What does it cost to align the spins of Sb⁴⁶⁺?

Sb⁴⁶⁺ (boron-like antimony) has 5 electrons and a fixed nucleus, with H = Σᵢ(−½∇ᵢ² − 51/rᵢ) + W (continuum, nonrelativistic, atomic units), where W sums 1/rᵢⱼ over 10 pairs. Bound the lowest energy E(S) at total spin S = 1/2, 3/2 and 5/2, and compare it with the ground state's, E₀.

Bounds, including those on the percentage cost of full polarization, are rounded outwards (lower ones down, upper ones up). Gaps and percentages come from the printed numbers.

The Hartree–Fock determinant 1s² 2s² 2p ²P° gives E₀ ≤ −3459.0. A multiplet of spin S or more has a component with 5/2 + S electrons up and 5/2 − S down, which fill levels separately. Without W, shell n holds n² of each at −1300.5/n²:

S | up, by shell | down, by shell | Σ 1/(2n²) | E(S) ≥
1/2 | 1 + 2 | 1 + 1 | 11/8 | −3576.4
3/2 | 1 + 3 | 1 | 11/8 | −3576.4
5/2 | 1 + 4 | 0 | 1 | −2601.0

This already excludes S = 5/2 for the ground state. Smearing the 5 electrons to Gaussians of width s lowers their repulsion, and their difference from a screening charge (charges q shaped like exp(−r²/a²)) has a positive Coulomb energy. Dropping that square gives Onsager's inequality W ≥ Σᵢu(rᵢ) − D, with u(r) = maxₛ[Σq erf(r/√(a² + s²))/r − 1/(√(2π)s)] and D = ΣΣqq′/√(π(a² + a′²)). That leaves independent electrons, whose lowest levels we add up. In −½∇² − 51/r + u with no condition on the spin, (q, a) = (1.86, 0.033), (3.04, 0.11) gives D ≤ 130.90 and, per electron, the lower bounds 1s² −1243.47, 2s² −293.08, 2p −289.16, so E₀ ≥ −3362.26 − 130.90 ≥ −3493.2.

Refitting the screening for each S, and taking a determinant of that spin, brackets each excitation energy:

S | determinant | E(S) ≤ | E(S) ≥ | E(S) − E₀
1/2 | 1s² 2s² 2p | −3459.0 | −3493.2 | 0 to 34.2
3/2 | 1s² 2s 2p² | −3456.4 | −3489.2 | 0 to 36.8
5/2 | 1s 2s 2p³ | −2512.8 | −2531.0 | 928.0 to 980.4

Here are the certificates for two of these rows. For S = 3/2, (q, a) = (2, 0.034), (2.95, 0.11) and D ≤ 136.32 (the unrounded sum of self-energies near 46.9, 31.6 and a cross term near 57.8). For S = 5/2, (q, a) = (1.58, 0.047), (3.4, 0.12) and D ≤ 106.66 (the unrounded sum of self-energies near 21.2, 38.4 and a cross term near 47.0). Lower bounds on the filled levels:

subshell | S = 3/2 | S = 5/2
1s | 1↑ 1↓ −1241.81 | 1↑ −1254.12
2s | 1↑ −292.46 | 1↑ −294.92
2p | 2↑ −288.39 | 3↑ −291.74

So E(3/2) ≥ −3352.86 − 136.32 ≥ −3489.2 and E(5/2) ≥ −2424.26 − 106.66 ≥ −2531.0. As −2531.0 > −3459.0, every ground state of Sb⁴⁶⁺ has S ≤ 3/2. S = 3/2 is not excluded: its determinant is 2.6 above the best one, but its gap is 32.8. Between neighbouring rows the bounds prove E(3/2) < E(5/2).

Each gap, split by evaluating the steps in the determinant, against its exchange energy X (uncertified):

S | gap | smearing loss | dropped square | the rest | X | gap/X
1/2 | 34.2 | 18.7 | 15.3 | 0.2 | 47.8 | 0.72
3/2 | 32.8 | 17.6 | 15.1 | 0.1 | 50.5 | 0.65
5/2 | 18.2 | 7.8 | 10.2 | 0.2 | 43.5 | 0.42

From S = 1/2 to 5/2 the antiparallel pairs, which no Fermi hole keeps apart, go from 6 to 0, and the smearing loss from 39% to 18% of X. Full polarization costs between 26.8% and 28.1% of the total binding energy.